A particle in a heptomino

· A · ·
· B C D
E F · ·
G · · ·

A to G are unit squares. Bound the lowest eigenvalue λ of the continuum −∇² in the lettered region, with ψ = 0 on its walls. Is the five-point finite-difference eigenvalue a bound here?

Bounds are rounded outwards (lower ones down, upper ones up). Gaps and percentages come from the printed bounds.

Enlarging the region lowers λ, so the enclosing 4×4 box gives λ ≥ π²(1/16 + 1/16) ≥ 1.233. Rounding it into a disc of the same area 7 also lowers it (Faber–Krahn), so λ ≥ 2.4048²π/7 ≥ 2.595. Along a wall-to-wall chord of length ℓ, the kinetic energy is at least π²/ℓ² per unit probability. Summed over the axis-parallel chords through a point, 1/ℓ² is 1/9 + 1/9 = 2/9 in B; 1/9 + 1/4 = 13/36 in F; 1/4 + 1/4 = 1/2 in E; 1/9 + 1 = 10/9 in A, C and D; 1/4 + 1 = 5/4 in G. So λ ≥ 2π²/9 ≥ 2.193.

The inscribed 1×3 rectangle ABF gives λ ≤ 10π²/9 ≤ 10.97. A better trial state mixes the normalized ground states of four rectangles, each extended by zero: u₁ on ABF (1×3, level 10.97), u₂ on BCD (3×1, level 10.97), u₃ on EF (2×1, level 12.34) and u₄ on EG (1×2, level 12.34). Where they overlap, (∫uᵢuⱼ, ∫∇uᵢ·∇uⱼ) is (0.256, 0.563) for u₁u₂; (0.214, 0.767) for u₁u₃; (0.360, 1.78) for u₃u₄. These are rounded to the safe side, and ψ = 10u₁ + 9u₂ + 4u₃ + 2u₄ has ∫ψ² ≥ 269.96 and ∫|∇ψ|² ≤ 2423.55, so λ ≤ 8.978.

Hersch's method gives each shared edge its own number p, and adds p∫ψ² over that edge to the energy on one side and −p∫ψ² on the other, which changes nothing in total. Each square then separates into intervals with these Robin coefficients at their ends (∞ at walls), and λ is at least the lowest square's level. The table gives each interval's two coefficients and its ground state, with rounded constants and coordinates measured within the square, and adds up the exact levels, each rounded down.

square | x ends: ground state | y ends: ground state | level ≥
A | (∞, ∞): sin(πx) | (−2, ∞): sinh(1.92(1−y)) | 9.86 − 3.67 = 6.19
B | (∞, 1.9): sin(2.27x) | (−0.1, 2): sin(1.01(1−y) + 0.47) | 5.14 + 1.01 = 6.15
C | (−1.9, 2): sinh(1.90(1−x) + 1.8) | (∞, ∞): sin(πy) | −3.61 + 9.86 = 6.25
D | (−2, ∞): sinh(1.92(1−x)) | (∞, ∞): sin(πy) | −3.67 + 9.86 = 6.19
E | (∞, −0.6): sin(1.05x) | (2, ∞): sin(2.29(1−y)) | 1.10 + 5.23 = 6.33
F | (0.6, ∞): sin(1.88(1−x)) | (∞, 0.1): sin(1.63y) | 3.53 + 2.66 = 6.19
G | (∞, ∞): sin(πx) | (∞, −2): sinh(1.92y) | 9.86 − 3.67 = 6.19

Hence λ ≥ 6.15, set by B. Subdividing tightens this. Each row below uses the optimal p on its grid for the lower bound, and Rayleigh–Ritz with piecewise biquadratic functions for the upper one. Graded parts grow as 1:3:5:… from both ends.

parts per side | numbers p | functions | lower | upper | gap/upper | time
1 | 6 | 13 | 6.21 | 7.82 | 21% | 8 ms
2 equal | 40 | 81 | 6.80 | 7.70 | 12% | 10 ms
4 equal | 192 | 385 | 7.20 | 7.62 | 5.5% | 30 ms
8 equal | 832 | 1665 | 7.40 | 7.59 | 2.5% | 80 ms
8 graded | 832 | 1665 | 7.481 | 7.574 | 1.2% | 80 ms
16 graded | 3456 | 6913 | 7.544 | 7.571 | 0.36% | 0.4 s

The certificate's 6.15 closes 71% of the gap between Faber–Krahn's 2.595 and the upper bound 7.571.

On a box, the five-point Laplacian always underestimates λ. On this region it gives, in floating point:

spacing | inner points | eigenvalue | verdict
1/2 | 13 | 7.673 | too high
1/3 | 40 | 7.852 | too high
1/4 | 81 | 7.832 | too high
1/6 | 205 | 7.762 | too high
1/8 | 385 | 7.714 | too high
1/12 | 913 | 7.663 | too high
1/16 | 1665 | 7.636 | too high
1/24 | 3841 | 7.611 | too high

So it is not a lower bound here.